Closed walks for free fermions on an infinite decorated chain of four sites per cell

Each site has one fermion mode, and the number of particles is free. H is the sum of h over all shifts of the site numbers by multiples of 4. Enclose the ground-state energy per cell, e₀, for
  (a) h = (c₁†c₂ − c₁†c₅ + c₁†c₆ − c₂†c₃ + c₂†c₄ − c₂†c₅ − c₃†c₇ + h.c.) + c₁†c₁ − c₂†c₂ − c₃†c₃ + c₄†c₄
  (b) h = (c₁†c₂ + c₁†c₅ + c₁†c₆ − c₂†c₃ + c₂†c₄ + c₂†c₅ + c₃†c₇ + h.c.) + 2c₄†c₄
  (c) h = (−c₁†c₂ − c₁†c₅ + c₁†c₆ − c₂†c₃ − c₂†c₄ − c₂†c₅ − c₃†c₇ + h.c.)

Bounds, including intermediate ones, are rounded outwards (lower ones down, upper ones up). Percentages come from the rounded numbers as printed.

(a) Let T be the one-particle matrix, with traces per cell. Filling its negative levels gives e₀ = (tr T − S)/2, with S = tr |T|. S is bounded through the traces of powers of T, which are sums over closed walks. Here tr T = 0. Applied to each site's unit vector, T, T² and T³ give the nonzero amplitudes (with × marking repeats)
  site 1: {−1 ×3, 1 ×3}, {−2 ×2, −1 ×6, 1 ×4, 6}, {−10 ×2, −9, −2 ×2, −1 ×2, 1 ×7, 2 ×3, 3, 7, 8, 10}
  site 2: {−1 ×3, 1 ×3}, {−1 ×5, 1 ×3, 2, 6}, {−10, −9, −8, −3 ×4, −1 ×3, 1 ×5, 6, 7, 8}
  site 3: {−1 ×4}, {−1 ×3, 1 ×5, 2 ×3, 4}, {−10 ×2, −8 ×2, −3 ×4, −2, −1 ×2, 1 ×5, 2, 3}
  site 4: {1 ×2}, {−1 ×2, 1 ×2, 2}, {−2, −1 ×3, 1 ×5, 2, 6}
Their squared norms add up to tr T² = 6 + 6 + 4 + 2 = 18, tr T⁴ = 54 + 48 + 36 + 8 = 146 and tr T⁶ = 532 + 438 + 388 + 52 = 1410. By Hölder's inequality, √((tr T²)³/tr T⁴) ≤ S ≤ √(n tr T²) for n sites. That is √(18³/146) ≤ S ≤ √(4·18), or 6.3202 ≤ S ≤ 8.4853.

By the rows' sums of absolute values, every level has a size x between 0 and 6. Sum over the levels a polynomial that is nonnegative there, and whose only odd power is x:
  (x − 2)²(6 − x)(x + 10) = −x⁴ + 72x² − 256x + 240, so S ≤ (−146 + 72·18 + 240·4)/256 = 1055/128 ≤ 8.2422
  (x² − 5x + 5)²(x² + 10x + 30) = x⁶ − 35x⁴ + 575x² − 1250x + 750, so S ≤ (1410 − 35·146 + 575·18 + 750·4)/1250 = 7.72
  x(x − 3)²(6 − x)(2x² + 24x + 81) = −2x⁶ + 117x⁴ − 2349x² + 4374x, so S ≥ (2·1410 − 117·146 + 2349·18)/4374 = 4670/729 ≥ 6.4060
Finally, e₀ = −S/2.

Hence −3.86 ≤ e₀ ≤ −3.2030, a gap of 21% of the upper bound's depth below the spectrum's mean (at 0). A grid of wavevectors gives −3.701 (uncertified).

(b) Here tr T = 2. Applied to each site's unit vector, T, T² and T³ give the nonzero amplitudes
  site 1: {1 ×5}, {−1 ×3, 1 ×7, 2 ×5, 5}, {−4, −2 ×4, 1 ×2, 2 ×2, 3 ×4, 4 ×5, 8, 11 ×5}
  site 2: {−1, 1 ×4}, {−1 ×2, 1 ×6, 2 ×4, 5}, {−7, −2 ×4, 1 ×4, 2 ×6, 4 ×2, 5 ×2, 6, 9, 11 ×3}
  site 3: {−1, 1 ×2}, {−1 ×6, 1 ×2, 3}, {−7, −4, −2 ×9, −1 ×2, 1 ×2, 5 ×2}
  site 4: {1, 2}, {−1, 1 ×3, 2, 5}, {−2, −1 ×2, 1 ×4, 2 ×2, 3 ×2, 4, 9, 12}
So tr T² = 5 + 5 + 3 + 5 = 18, tr T⁴ = 55 + 49 + 17 + 33 = 154 and tr T⁶ = 827 + 655 + 155 + 277 = 1914. By Hölder's inequality, √(18³/154) ≤ S ≤ √(4·18), or 6.1538 ≤ S ≤ 8.4853.

Now x ≤ 5:
  (x − 2)²(5 − x)(x + 9) = −x⁴ + 57x² − 196x + 180, so S ≤ (−154 + 57·18 + 180·4)/196 = 398/49 ≤ 8.1225
  (x² − 5x + 5)²(x² + 10x + 30) = x⁶ − 35x⁴ + 575x² − 1250x + 750, so S ≤ (1914 − 35·154 + 575·18 + 750·4)/1250 = 7.8992
  x(2x − 5)²(5 − x)(8x² + 80x + 225) = −32x⁶ + 1300x⁴ − 18125x² + 28125x, so S ≥ (32·1914 − 1300·154 + 18125·18)/28125 ≥ 6.6594
Finally, e₀ = (2 − S)/2.

Hence −2.9496 ≤ e₀ ≤ −2.3297, a gap of 19% of the upper bound's depth below the spectrum's mean (at 1). A grid of wavevectors gives −2.733.

(c) Here tr T = 0. Applied to each site's unit vector, T, T² and T³ give the nonzero amplitudes
  site 1: {−1 ×4, 1}, {−1 ×3, 1 ×7, 5}, {−7 ×4, −2 ×3, −1 ×3, 1 ×3, 2, 7}
  site 2: {−1 ×4, 1}, {−1 ×3, 1 ×5, 5}, {−7 ×3, −5, −3 ×2, 1 ×4, 7}
  site 3: {−1 ×3}, {−1, 1 ×7, 3}, {−7, −5 ×2, −2 ×3, −1 ×4, 2}
  site 4: {−1}, {−1, 1 ×4}, {−5, −1 ×5, 1 ×3}
So tr T² = 5 + 5 + 3 + 1 = 14, tr T⁴ = 35 + 33 + 17 + 5 = 90 and tr T⁶ = 267 + 243 + 119 + 33 = 662. By Hölder's inequality, √(14³/90) ≤ S ≤ √(4·14), or 5.5216 ≤ S ≤ 7.4834.

Now x ≤ 5:
  (x − 2)²(5 − x)(x + 9) = −x⁴ + 57x² − 196x + 180, so S ≤ (−90 + 57·14 + 180·4)/196 = 51/7 ≤ 7.2858
  (x² − 4x + 3)²(x² + 8x + 19) = x⁶ − 23x⁴ + 235x² − 384x + 171, so S ≤ (662 − 23·90 + 235·14 + 171·4)/384 = 1283/192 ≤ 6.6823
  x(2x − 5)²(5 − x)(8x² + 80x + 225) = −32x⁶ + 1300x⁴ − 18125x² + 28125x, so S ≥ (32·662 − 1300·90 + 18125·14)/28125 ≥ 5.6154
Finally, e₀ = −S/2.

Hence −3.3412 ≤ e₀ ≤ −2.8077, a gap of 19% of the upper bound's depth below the spectrum's mean (at 0). A grid of wavevectors gives −3.142.